Moment hierarchy for the spin-1/2 XYZ model on the frustrated bilayer kagome lattice, J = (0.3, 0.3, 1), η = 0.8, Δ = −0.3

Spins 1/2 with Pauli matrices X, Y, Z sit on the infinite frustrated bilayer kagome lattice. Its 2D cell has six sites (A1 to A6), and A3(−1,1) is A3 shifted by (−1,1) cells. Each cell's 27 bonds form three symmetry classes:
class 1, J₁ = 0.3: A1–A3, A1–A3(−1,1), A1–A5, A1–A5(0,1), A2–A4, A2–A4(1,−1), A2–A6, A2–A6(1,0), A3–A5, A3–A5(1,0), A4–A6, A4–A6(0,1) (in a layer, making separate nets)
class 2, J₂ = 0.3: A1–A4, A2–A3, A5–A6 (rungs, making dimers)
class 3, J₃ = 1: A1–A2, A1–A2(−1,1), A1–A6, A1–A6(0,1), A2–A5, A2–A5(1,0), A3–A4, A3–A4(1,−1), A3–A6, A3–A6(1,0), A4–A5, A4–A5(0,1) (diagonals between the layers, making a connected net)
H = Σ J (XᵢXⱼ + η YᵢYⱼ + Δ ZᵢZⱼ) counts each bond once, with η = 0.8 and Δ = −0.3. Bound the ground-state energy per site, e.

Bounds and proved ranges are rounded outwards (lower ends down, upper ends up). Gaps and percentages come from the printed numbers.

Let x₁, x₂, x₃ be the means of ⟨XX⟩ over each class, y₁, y₂, y₃ those of ⟨YY⟩ over each class and z₁, z₂, z₃ those of ⟨ZZ⟩ over each class. Then e = 0.6 x₁ + 0.15 x₂ + 2x₃ + 0.48 y₁ + 0.12 y₂ + 1.6 y₃ − 0.18 z₁ − 0.045 z₂ − 0.6 z₃. Squares give a first bound. Products are symmetrized, so that anticommuting strings cancel, and a string outside H is bounded by ±1.
Call A1 site 0 and A3, A5, A5(0,1), A3(−1,1), A4, A2, A6, A6(0,1), A2(−1,1) sites 1 to 9, with T₁ = X₀X₁+X₀X₂+X₀X₃+X₀X₄, T₂ = X₀X₅, T₃ = X₀X₆+X₀X₇+X₀X₈+X₀X₉, T₄ = Y₀Y₁+Y₀Y₂+Y₀Y₃+Y₀Y₄, T₅ = Y₀Y₅, T₆ = Y₀Y₆+Y₀Y₇+Y₀Y₈+Y₀Y₉, T₇ = Z₀Z₁+Z₀Z₂+Z₀Z₃+Z₀Z₄, T₈ = Z₀Z₅ and T₉ = Z₀Z₆+Z₀Z₇+Z₀Z₈+Z₀Z₉. For V = 4.48 + 0.16 T₁ + 0.17 T₂ + T₃ + 0.16 T₄ + 0.14 T₅ + 0.79 T₆ − 0.1 T₇ − 0.1 T₈ − 0.15 T₉,
  0 ≤ V² = 20.0704 + 1.4336 T₁ + 1.5232 T₂ + 8.96 T₃ + 1.4336 T₄ + 1.2544 T₅ + 7.0784 T₆ − 0.896 T₇ − 0.896 T₈ − 1.344 T₉ + 0.0256 T₁² + 0.0544 T₁T₂ + 0.32 T₁T₃ + 0.0512 T₁T₄ + 0.0448 T₁T₅ + 0.2528 T₁T₆ − 0.032 T₁T₇ − 0.032 T₁T₈ − 0.048 T₁T₉ + 0.0289 T₂² + 0.34 T₂T₃ + 0.0544 T₂T₄ + 0.0476 T₂T₅ + 0.2686 T₂T₆ − 0.034 T₂T₇ − 0.034 T₂T₈ − 0.051 T₂T₉ + T₃² + 0.32 T₃T₄ + 0.28 T₃T₅ + 1.58 T₃T₆ − 0.2 T₃T₇ − 0.2 T₃T₈ − 0.3 T₃T₉ + 0.0256 T₄² + 0.0448 T₄T₅ + 0.2528 T₄T₆ − 0.032 T₄T₇ − 0.032 T₄T₈ − 0.048 T₄T₉ + 0.0196 T₅² + 0.2212 T₅T₆ − 0.028 T₅T₇ − 0.028 T₅T₈ − 0.042 T₅T₉ + 0.6241 T₆² − 0.158 T₆T₇ − 0.158 T₆T₈ − 0.237 T₆T₉ + 0.01 T₇² + 0.02 T₇T₈ + 0.03 T₇T₉ + 0.01 T₈² + 0.03 T₈T₉ + 0.0225 T₉².
On average T₁ = 4x₁, T₂ = x₂, T₃ = 4x₃, T₄ = 4y₁, T₅ = y₂, T₆ = 4y₃, T₇ = 4z₁, T₈ = z₂, T₉ = 4z₃, T₁² ≤ 12 + 4x₁, T₁T₂ = 4x₃, T₁T₃ ≤ 8 + 4x₂ + 4x₃, T₁T₄ = −4z₁, T₁T₅ = 0, T₁T₆ = 0, T₁T₇ = −4y₁, T₁T₈ = 0, T₁T₉ = 0, T₂² = 1, T₂T₃ = 4x₁, T₂T₄ = 0, T₂T₅ = −z₂, T₂T₆ = 0, T₂T₇ = 0, T₂T₈ = −y₂, T₂T₉ = 0, T₃² ≤ 12 + 4x₁, T₃T₄ = 0, T₃T₅ = 0, T₃T₆ = −4z₃, T₃T₇ = 0, T₃T₈ = 0, T₃T₉ = −4y₃, T₄² ≤ 12 + 4y₁, T₄T₅ = 4y₃, T₄T₆ ≤ 8 + 4y₂ + 4y₃, T₄T₇ = −4x₁, T₄T₈ = 0, T₄T₉ = 0, T₅² = 1, T₅T₆ = 4y₁, T₅T₇ = 0, T₅T₈ = −x₂, T₅T₉ = 0, T₆² ≤ 12 + 4y₁, T₆T₇ = 0, T₆T₈ = 0, T₆T₉ = −4x₃, T₇² ≤ 12 + 4z₁, T₇T₈ = 4z₃, T₇T₉ ≤ 8 + 4z₂ + 4z₃, T₈² = 1, T₈T₉ = 4z₁ and T₉² ≤ 12 + 4z₁, so 11.3248 x₁ + 2.8312 x₂ + 38.2856 x₃ + 9.346 y₁ + 2.2996 y₂ + 30.704 y₃ − 3.5388 z₁ − 0.8236 z₂ − 11.496 z₃ ≥ −45.4449.
Multiplying by 0.05211 gives e ≥ −2.36814 + R, with the remainder R = 0.00987 x₁ + 0.00247 x₂ + 0.00494 x₃ − 0.00703 y₁ + 0.00017 y₂ + 0.00002 y₃ + 0.00441 z₁ − 0.00209 z₂ − 0.00095 z₃ (rounded away from zero). Since x₁ ≥ −1, x₂ ≥ −1, x₃ ≥ −1, y₁ ≤ 1, y₂ ≥ −1, y₃ ≥ −1, z₁ ≥ −1, z₂ ≤ 1 and z₃ ≤ 1, R ≥ −0.03195. So e ≥ −2.4001.

Any state bounds e from above. These repeat a unit along the given cell vectors, perhaps with commuting or disjoint gates on top, so that interval arithmetic can evaluate them on the infinite lattice.
optimized unit | repeated by | e ≤
six unentangled spins | (1,0) (0,1) | −1.55 + 10⁻⁶
six spins with 27 commuting gates exp(−iθSᶻSᶻ), one a bond, in local axes | (1,0) (0,1) | −1.6105
one 16-site and one 2-site cluster | (1,1) (1,−2) | −1.5889
one 16-site and one 8-site cluster joined by six 4-site gates | (2,0) (0,2) | −1.6088

The matrix ⟨P†Q⟩ over any list of operators is positive semidefinite in every state. A ground state averaged over symmetries keeps its energy, so entries can be equated under translations and 24 point operations, and many vanish or coincide by spin symmetries and time reversal. Optimizing over the remaining entries, or moments, is a semidefinite program, whose dual certificate is verified in interval arithmetic. The list is centred on A1, with 1 included, and reach is the sum of an operator's sites' distances from the centre, in bonds. For example, with A1, A3, A4, A2 as sites 0 to 3, the matrix's real part includes
P \ Q | X₀ | X₁ | X₂ | iZ₀Y₂ | iZ₀Y₃
X₀ | 1 | x₁ | x₂ | y₂ | y₃
X₁ | x₁ | 1 | x₃ | 0 | 0
X₂ | x₂ | x₃ | 1 | −z₂ | 0
iZ₀Y₂ | y₂ | 0 | −z₂ | 1 | y₁
iZ₀Y₃ | y₃ | 0 | 0 | y₁ | 1

rung | operators added (how many) | moments | e ≥ | relative gap to −1.6105 | seconds
1 | X, Y, Z to reach 1 (30); H's own bond strings to reach 1 (27) | 21 | −1.6833 | 4.5% | <0.1
2 | X, Y, Z to reach 4 (270); H's own bond strings to reach 3 (183) | 1125 | −1.6782 | 4.2% | 1
3 | other Pauli strings on bonds to reach 2 (174) | 1365 | −1.6366 | 1.6% | 3
4 | X, Y, Z to reach 7 (750); H's own bond strings to reach 5 (447); other Pauli strings on bonds to reach 4 (510) | 5085 | −1.6348 | 1.5% | 60

Starting from rung 3's −1.6366, each group of operators is either dropped or extended by one shell, and the extensions' gains were used to choose rung 4:
operators | e ≥ if dropped | next reach (how many) | moments | e ≥ if extended
X, Y, Z | −1.6757 | 5 (402) | 1461 | −1.6357
H's own bond strings | −1.6366 | 4 (255) | 1863 | −1.6366
other Pauli strings on bonds | −1.6782 | 3 (366) | 2277 | −1.6357
Dropping other Pauli strings on bonds costs most, 0.0416 or 159% of that rung's gap.

Rung 4 raises the −2.4001 worked out above to −1.6348, with a separate certificate that isn't printed. So −1.6348 ≤ e ≤ −1.6105, which is 0.0605 to 0.0848 below the unentangled state's −1.55. Minimizing and maximizing a mean under rung 3 and e ≤ −1.6105 bounds it too.
symmetry-averaged mean | rung 4, uncertified | best trial state | proved range
x₁ | 0.893 | 0.956 | 0.654 to 0.982
x₂ | −0.888 | −0.955 | −0.982 to −0.611
x₃ | −0.927 | −0.966 | not run
y₁ | −0.027 | −0.022 | not run
y₂ | 0.028 | 0.014 | not run
y₃ | −0.154 | −0.099 | not run
z₁ | 0.040 | 0.032 | not run
z₂ | −0.007 | −0.008 | not run
z₃ | −0.134 | −0.104 | −0.217 to −0.051
XX on A1–A3(−1,0) (2 steps) | 0.901 | not run | 0.695 to 0.983
XX on A1–A1(0,1) (2 steps) | 0.900 | not run | 0.696 to 0.983
XX on A1–A1(1,0) (3 steps) | 0.891 | not run | 0.636 to 0.984
XX on A1–A4(1,0) (3 steps) | −0.897 | not run | not run
XX on A1–A1(1,1) (4 steps) | 0.892 | not run | not run

At other values of Δ, rung 3 and a state with commuting gates, its repeating unit and angles chosen afresh for each row, give these bounds, beside some of the rung's uncertified means:
Δ | e ≥ | e ≤ | relative gap | z₁ | z₂ | z₃ | XX on A1–A3(−1,0)
−0.9 | −2.4812 | −2.4796 | 0.065% | 1.00 | 1.00 | 1.00 | 0.01
−0.7 | −1.9341 | −1.9308 | 0.17% | 0.99 | 0.99 | 0.99 | 0.02
−0.5 | −1.6000 | −1.5838 | 1.0% | 0.08 | 0.03 | −0.07 | 0.94
−0.1 | −1.6975 | −1.6573 | 2.4% | 0.03 | −0.02 | −0.18 | 0.83
0.1 | −1.7763 | −1.7184 | 3.4% | 0.03 | −0.03 | −0.22 | 0.75
0.5 | −1.9793 | −1.8710 | 5.8% | 0.04 | −0.03 | −0.30 | 0.59